Two-photon Rabi model with a Kerr term: can a converged truncation be trusted?

A doublet (σz = ±1, σ₊ = σ₋† = |↑⟩⟨↓|) couples to an untruncated oscillator a. In units of a's quantum,
H = a†a + 10σz + 0.0002a†²a² + 0.48(a² + a†²)(σ₊ + σ₋).
Among the states that H connects to |1,↓⟩ (one quantum), the lowest level seems to settle when a few are kept. Is that plateau the sector's ground energy?

Bounds are rounded outwards (lower ones down, upper ones up). Gaps and percentages come from the printed numbers, and the percentage for the plateau is rounded up.

a²σ₊ annihilates |1,↓⟩, and a†²σ₊ and a†²σ₋ alternately generate |1,↓⟩, |3,↑⟩, |5,↓⟩, |7,↑⟩, |9,↓⟩, …. In this chain d(n) = ⟨n|H|n⟩ and β(n) = ⟨n−1|H|n⟩², counting sites from 0.
|4j+1,↓⟩: d(2j) = (4j+1) − 10 + 0.0002(4j+1)(4j) = 0.0032j² + 4.0008j − 9, β(2j) = 0.2304(4j+1)(4j).
|4j+3,↑⟩: d(2j+1) = (4j+3) + 10 + 0.0002(4j+3)(4j+2) = 0.0032j² + 4.004j + 13.0012, β(2j+1) = 0.2304(4j+3)(4j+2).
Thus d = −9, 13.0012, −4.996, 17.0084, −0.9856, 21.022, 3.0312, 25.042, … and β = 0, 1.3824, 4.608, 9.6768, 16.5888, 25.344, 35.9424, 48.384, ….

Cut after sites 1, 2, 3, 4, 6 and 8, the chain gives the upper bounds −9.06265451, −9.06603278, −9.06639150, −9.06642571, −9.06643068 and −9.06643077.

Further along, a flat wave of alternating sign has about this energy:
n | (d(n) + d(n+1))/2 | β(n+1) | β(n+2) | mean d minus both √β
2 | 6.0062 | 9.6768 | 16.5888 | −1.18
4 | 10.0182 | 25.344 | 35.9424 | −1.01
10 | 22.0926 | 116.5824 | 138.24 | −0.462
20 | 42.3446 | 416.1024 | 456.192 | 0.587
40 | 83.3286 | 1568.1024 | 1645.056 | 3.17
100 | 210.1206 | 9447.7824 | 9635.328 | 14.8
200 | 434.2406 | 37326.1824 | 37698.048 | 46.9
400 | 930.4806 | 148378.9824 | 149119.488 | 159

For any weight q > 0, a link can lower the energy by at most qψ(n)² + (β/q)ψ(n−1)², by a completed square. So H ≥ diag R, with R(n) = d(n) − q(n) − β(n+1)/q(n+1) and q(0) = 0. The weights q(2j) = 0.5(4j+1) and q(2j+1) = 0.64(4j+3) give, for n ≥ 1,
R(2j) = 0.0032j² + 4.0008j − 9 − 0.5(4j+1) − 0.36(4j+2) = 0.0032j² + 0.5608j − 10.22,
R(2j+1) = 0.0032j² + 4.004j + 13.0012 − 0.64(4j+3) − 0.4608(4j+4) = 0.0032j² − 0.3992j + 9.238.
So the lowest energy is E ≥ R(0) = −9.72.

Now keep up to 7 sites exact. For the tail, q(2j) = 0.48(4j+1) and q(2j+1) = 0.64(4j+3) give, for n ≥ 1,
R(2j) = 0.0032j² + 4.0008j − 9 − 0.48(4j+1) − 0.36(4j+2) = 0.0032j² + 0.6408j − 10.2,
R(2j+1) = 0.0032j² + 4.004j + 13.0012 − 0.64(4j+3) − 0.48(4j+4) = 0.0032j² − 0.476j + 9.1612.
Beyond site 6, R(n) ≥ R(149) = −8.5396 ≥ x = −9.06645, so there the pivots of H − x, eliminated inwards by p(n) = d(n) − x − β(n+1)/p(n+1), are at least q(n). From q(7) = 9.6, rounding down:
p(6): 12.09765 − 48.384/9.6 → 7.05765
p(5): 30.08845 − 35.9424/7.05765 → 24.99576
p(4): 8.08085 − 25.344/24.99576 → 7.06691
p(3): 26.07485 − 16.5888/7.06691 → 23.72745
p(2): 4.07045 − 9.6768/23.72745 → 3.66261
p(1): 22.06765 − 4.608/3.66261 → 20.80953
p(0): 0.06645 − 1.3824/20.80953 → 0.00001
All are positive, so E ≥ −9.06645. Each row below is a separate certificate, whose pivots keep more digits than the worked ones. With S = d(0) − E ≈ 0.0664:
last site kept | lower (pivots) | upper (chain cut there) | gap/S | time
1 | −9.56 (tail) | −9.06 | 7.5 | 3 ms
2 | −9.0703 | −9.0660 | 0.065 | 4 ms
3 | −9.066462 | −9.066391 | 0.0011 | 4 ms
4 | −9.066459 | −9.066425 | 5.1e-4 | 5 ms
5 | −9.0664314 | −9.0664301 | 2.0e-5 | 5 ms
6 | −9.06643118 | −9.06643068 | 7.5e-6 | 4 ms
(tail): set by the least R further out.

So the plateau is the lowest level, to within 0.0007% of S. The last trial state peaks on site 0, |1,↓⟩, with ⟨a†a⟩ ≈ 1.01 and ⟨σz⟩ ≈ −0.994 (uncertified). The first bound is short by 984% of S.